Contact forces on a line: energy bounds for ABCD with masses 2 : 1 : 4 : 6

Particles on a continuous line, at zero total momentum, have H = Σpᵢ²/2mᵢ − Σgᵢⱼ δ(xᵢ − xⱼ), with ħ = 1, masses m_A = 2, m_B = 1, m_C = 4 and m_D = 6, and couplings g_AB = 1, g_AC = 2, g_AD = 3, g_BC = 1, g_BD = 2 and g_CD = 3. Bound the bottom E of the spectrum of ABCD, and test its stability.

Bounds given as decimals are rounded outwards (lower ones down, upper ones up), and decimal values of ε down. Percentages come from the printed numbers.

Pairs. If the kinetic energy is shared out as Σaᵢⱼpᵢⱼ², with pᵢⱼ conjugate to xᵢ − xⱼ, each attractive pair contributes at least −g²/4a. With μ the reduced mass, the naive a = 1/(6μ) drops the pairs' overall motion, and Hall and Post's a = (mᵢ + mⱼ)/(2μΣm) does not. Their optimized version also mixes spectators' momenta into each pᵢⱼ (particles are numbered alphabetically). Percentages are gaps to the best upper bound, relative to its size.
The attractive pairs AB, AC, AD, BC, BD and CD get a = (1/4, 1/8, 1/9, 5/24, 7/36, 5/72) and E ≥ −1 − 8 − 81/4 − 6/5 − 36/7 − 162/5 ≥ −68.00 (116%), or a = (9/52, 9/52, 8/39, 25/104, 49/156, 25/156) and E ≥ −13/9 − 52/9 − 351/32 − 26/25 − 156/49 − 351/25 ≥ −36.46 (16%). With p₁₂ = (p₁ − p₂)/2 + (59/178)(p₃ + p₄), p₁₃ = (p₁ − p₃)/2 − (7/46)p₂ − (4/23)p₄, p₁₄ = (p₁ − p₄)/2 − (1/4)p₂ − (11/40)p₃, p₂₃ = (p₂ − p₃)/2 − (33/82)p₁ − (67/164)p₄, p₂₄ = (p₂ − p₄)/2 − (69/158)p₁ − (35/79)p₃ and p₃₄ = (p₃ − p₄)/2 − (1/8)(p₁ + p₂), the shares can be a = (0.15536, 0.16236, 0.22900, 0.15152, 0.31153, 0.17719), rounded down, and E ≥ −35.16 (12%).

Orderings. Cut space into the orderings of the particles, and split each contact's g into shares y and y′ for the two orderings that meet there. In one ordering, give the particles numbers u that step up by y from left to right. Completing the squares |∂ᵢΨ + 2mᵢuᵢΨ|², with Σmu shifted to 0, absorbs those shares and leaves the energy ε = −2[Σmu² − (Σmu)²/Σm], so E ≥ min ε. One choice is y = g/2. Another is Barta's, 2mᵢuᵢ = −∂ᵢ ln ψ for ψ = exp(−Σκᵢⱼ|xᵢ − xⱼ|) with κ = μg, and then ε is ψ's local energy. Mirror images are counted together.
Here κ = 2/3 (AB), 8/3 (AC), 9/2 (AD), 4/5 (BC), 12/7 (BD) and 36/5 (CD).
ordering | ε for y = g/2 | 2mu from ψ | its ε
ABCD | −25 | −47/6, −194/105, −56/15, 939/70 | −33.79
ABDC | −369/13 | −47/6, −194/105, −69/70, 32/3 | −31.36
ACBD | −297/13 | −47/6, −16/3, −26/105, 939/70 | −33.93
ACDB | −385/13 | −47/6, −16/3, 699/70, 334/105 | −32.27
ADBC | −345/13 | −47/6, −309/70, 166/105, 32/3 | −32.44
ADCB | −405/13 | −47/6, −309/70, 136/15, 334/105 | −32.30
BACD | −401/13 | −334/105, −13/2, −56/15, 939/70 | −32.36
BADC | −453/13 | −334/105, −13/2, −69/70, 32/3 | −29.93
BCAD | −489/13 | −334/105, −136/15, −7/6, 939/70 | −30.68
BDAC | −505/13 | −334/105, −699/70, 5/2, 32/3 | −29.16
CABD | −401/13 | −32/3, −5/2, −26/105, 939/70 | −30.82
CBAD | −421/13 | −32/3, −166/105, −7/6, 939/70 | −30.81
Halving is limited by BDAC, where u = (0, 1, 5/2, 7/2) and E ≥ −2[135/2 − 25²/13] = −505/13 (23%). Barta's choice is limited by ACBD, and gives E ≥ −33.93 (7.8%).

Best shares. Maximizing min ε, with y + y′ ≥ g at each contact, is a convex problem, whose solution is rounded here. The last column compares its multipliers with the orderings' probabilities in the best one-term trial state shown below, each rounded so that they add up to 1.
ordering | y | ε | probability
ABCD | 0.964, 0.459, 1.538 | −31.51 | 0.050 / 0.047
ABDC | 0.96, 0.856, 1.462 | −31.48 | 0.060 / 0.059
ACBD | 1.203, 0.541, 1.203 | −31.50 | 0.037 / 0.035
ACDB | 1.207, 1.509, 0.797 | −31.48 | 0.148 / 0.145
ADBC | 1.551, 1.144, 0.544 | −31.50 | 0.048 / 0.047
ADCB | 1.556, 1.491, 0.456 | −31.51 | 0.160 / 0.156
BACD | 0.036, 1.163, 1.531 | −31.49 | 0.116 / 0.116
BADC | 0.04, 1.539, 1.469 | −31.50 | 0.138 / 0.145
BCAD | 0.457, 0.837, 1.444 | −31.49 | 0.090 / 0.091
BDAC | 0.819, 1.461, 0.793 | −31.51 | 0.101 / 0.107
CABD | 0.797, 0.516, 1.181 | −31.50 | 0.025 / 0.025
CBAD | 0.543, 0.484, 1.449 | −31.52 | 0.027 / 0.027
So E ≥ −31.52, and with six decimals in y, E ≥ −31.4929 (0.030%, 0.09 s).

Upper bounds. The state exp(−Σ c × gap between neighbours) is continuous if each rate c depends only on the two groups that the gap separates, and an ordering then has weight Π1/c, as does its mirror image.
Barta's ψ has c = 47/6 (A|BCD), 334/105 (B|ACD), 32/3 (C|ABD), 939/70 (D|ABC), 2033/210 (AB|CD), 79/6 (AC|BD) and 1286/105 (AD|BC), and the weighted mean of its unrounded ε gives E ≤ −31.46. A sum of six such terms gives −31.4835 (3.5 s).

Result. The same method bounds the fragments, whose energies are the break-up thresholds. For the whole cluster, −31.4929 ≤ E ≤ −31.4835. The thresholds obey E(ACD) ≥ −25.7393, E(BCD) ≥ −14.3616, E(CD) + E(AB) ≥ −11.1334 and E(ABD) ≥ −10.0456, and the rest are no lower than the last, so ABCD is stable by at least 5.7.